A one-dimensional cluster A₃BC with contact forces

The real line holds three bosons A of mass 1, one particle B of mass 9 and one particle C of mass 1. H = Σpᵢ²/2mᵢ + Σgᵢⱼδ(xᵢ − xⱼ) over ten pairs (ħ = 1), where g(AA) = 0, g(AB) = −3, g(AC) = 0 and g(BC) = −1. Is A₃BC stable, and where is the bottom E of its spectrum?

Decimal bounds, including those on the margin of stability, are rounded outwards (lower ones down, upper ones up). Percentages come from the printed bounds.

A pair of reduced mass μ has the cusp exp(−κ|x|), with κ = −μg: κ(AA) = 0 × 1/2 = 0, κ(AB) = 3 × 9/10 = 27/10, κ(AC) = 0 × 1/2 = 0 and κ(BC) = 1 × 9/10 = 9/10. So AB is bound at −½ × 27/10 × 3 = −81/20 and BC is bound at −½ × 9/10 × 1 = −9/20.

Hall–Post: the internal kinetic energy is the sum of the pairs' relative ones with weights (mᵢ + mⱼ)/13, and each weight divides that pair's energy. That gives E ≥ −3 × (81/20)/(10/13) − (9/20)/(10/13) = −819/50 = −16.3800.

Barta: E is at least the least Hψ/ψ of any positive ψ. The product ψ of the ten cusps cancels every δ, and decays in each gap at the rate a = Σκ of the pairs spanning it. With vᵢ = −∂ᵢ ln ψ/mᵢ, the ten orderings up to reflection have
ordering | a | v | Hψ/ψ = −Σ½mv² | probability
AAABC | 27/10, 27/5, 81/10, 9/10 | −27/10, −27/10, −27/10, 4/5, 9/10 | −711/50 | 1/8
AAACB | 27/10, 27/5, 81/10, 9 | −27/10, −27/10, −27/10, −9/10, 1 | −396/25 | 1/80
AABAC | 27/10, 27/5, 18/5, 9/10 | −27/10, −27/10, 1/5, 27/10, 9/10 | −288/25 | 9/32
AABCA | 27/10, 27/5, 18/5, 27/10 | −27/10, −27/10, 1/5, 9/10, 27/10 | −288/25 | 3/32
AACAB | 27/10, 27/5, 63/10, 9 | −27/10, −27/10, −9/10, −27/10, 1 | −396/25 | 9/560
AACBA | 27/10, 27/5, 63/10, 27/10 | −27/10, −27/10, −9/10, 2/5, 27/10 | −603/50 | 3/56
ABAAC | 27/10, 63/10, 18/5, 9/10 | −27/10, −2/5, 27/10, 27/10, 9/10 | −603/50 | 27/112
ABACA | 27/10, 63/10, 18/5, 27/10 | −27/10, −2/5, 27/10, 9/10, 27/10 | −603/50 | 9/112
ACAAB | 27/10, 18/5, 63/10, 9 | −27/10, −9/10, −27/10, −27/10, 1 | −396/25 | 27/1120
BAAAC | 9, 63/10, 18/5, 9/10 | −1, 27/10, 27/10, 27/10, 9/10 | −396/25 | 81/1120
The least value, in AAACB, AACAB, ACAAB and BAAAC, proves E ≥ −396/25 = −15.8400. The probabilities go as 1/Πa, and averaging gives E ≤ −63/5 = −12.6000.

The v need not be a gradient. Squaring ∂ᵢ + mᵢvᵢ proves E ≥ −max Σ½mv² whenever the separation speeds of two neighbours, before and after their exchange, add up to at least −2g: 0 for AA, 6 for AB, 0 for AC and 2 for BC. The optimum rounds to this, with v reversed and negated in mirror images.
ordering | v | Σ½mv²
AAABC | −2.55, −2.55, −2.55, 0.74, 0.98 | 12.69815
AAACB | −2.4, −2.4, −2.4, −0.86, 0.9 | 12.6548
AABAC | −2.8, −2.8, 0.19, 2.9, 0.96 | 12.66825
AABCA | −2.82, −2.82, 0.2, 0.93, 2.87 | 12.6833
AACAB | −2.41, −2.41, −0.85, −2.39, 0.9 | 12.6704
AACBA | −2.64, −2.64, −0.92, 0.35, 3.06 | 12.62585
ABAAC | −3.04, −0.35, 2.66, 2.66, 0.9 | 12.65265
ABACA | −3.06, −0.35, 2.63, 0.91, 2.67 | 12.67
ACAAB | −2.43, −0.84, −2.4, −2.4, 0.89 | 12.6297
BAAAC | −0.9, 2.41, 2.41, 2.41, 0.82 | 12.69335
In AABAC, for instance, AA has 2 × 0 = 0, AB has 2.99 + 3.01 = 6 with ABAAC, BA has 2.71 + 3.29 = 6 with AAABC and AC has −1.94 + 1.94 = 0 with AABCA. Hence E ≥ −12.69815.

For an upper bound, let the rate in a gap depend freely on the two groups that it separates: a = 2.8 for A–A₂BC, 8.6 for B–A₃C, 0.93 for C–A₃B, 5.5 for A₂–ABC, 6.3 for AB–A₂C, 3.7 for AC–A₂B and 8 for BC–A₃.
ordering | probability | v | Σ½mv² | contacts Σga
AAABC | 0.1269 | −2.8, −2.7, −2.5, 707/900, 0.93 | 13.90 | −24 − 0.93 = −24.93
AAACB | 0.0137 | −2.8, −2.7, −2.5, −0.6, 43/45 | 14.98 | −8.6
AABAC | 0.2744 | −2.8, −2.7, 0.2, 2.77, 0.93 | 12.01 | −16.5 − 11.1 = −27.6
AABCA | 0.0911 | −2.8, −2.7, 0.2, 0.9, 2.8 | 12.07 | −16.5 − 3.7 = −20.2
AACAB | 0.0174 | −2.8, −2.7, −0.8, −2.3, 43/45 | 14.64 | −25.8
AACBA | 0.0535 | −2.8, −2.7, −0.8, 7/18, 2.8 | 12.49 | −6.3 − 8.4 = −14.7
ABAAC | 0.2395 | −2.8, −7/18, 2.6, 2.77, 0.93 | 12.25 | −8.4 − 18.9 = −27.3
ABACA | 0.0796 | −2.8, −7/18, 2.6, 0.9, 2.8 | 12.31 | −8.4 − 18.9 = −27.3
ACAAB | 0.0259 | −2.8, −0.9, −2.6, −2.3, 43/45 | 14.46 | −25.8
BAAAC | 0.0780 | −43/45, 2.3, 2.6, 2.77, 0.93 | 14.40 | −25.8
The unrounded entries give E ≤ −12.6225, and sums of 3, 8 and 24 such functions, with identical particles told apart and then symmetrized, give −12.6280, −12.6370 and −12.6406 (3.5 s).

Against E ≤ −12.6406, relative gaps are 30% for Hall–Post, 25% for Barta and 0.22% for the unrounded v, whose bound is −12.6686 (30 ms). Uncertified, the optimum's multipliers (and the trial state) give probability 0.260 (0.268) to AABAC, 0.234 (0.237) to ABAAC and 0.132 (0.128) to AAABC, the trial state's three likeliest orderings, while ⟨δ⟩ is 1.36 (1.39) for AA, 2.71 (2.71) for AB, 0.68 (0.70) for AC and 0.92 (0.92) for BC.

The same bound on the fragments gives thresholds of at least −12.2085 for C + A₃B, at least −8.5778 for A + A₂BC, at least −8.1204 for AC + A₂B, at least −4.5041 for A₂ + ABC, −81/20 for AB + A₂C, −9/20 for BC + A₃ and 0 for B + A₃C. So A₃BC is stable, by at least 0.4321, or about 3.4% of |E|.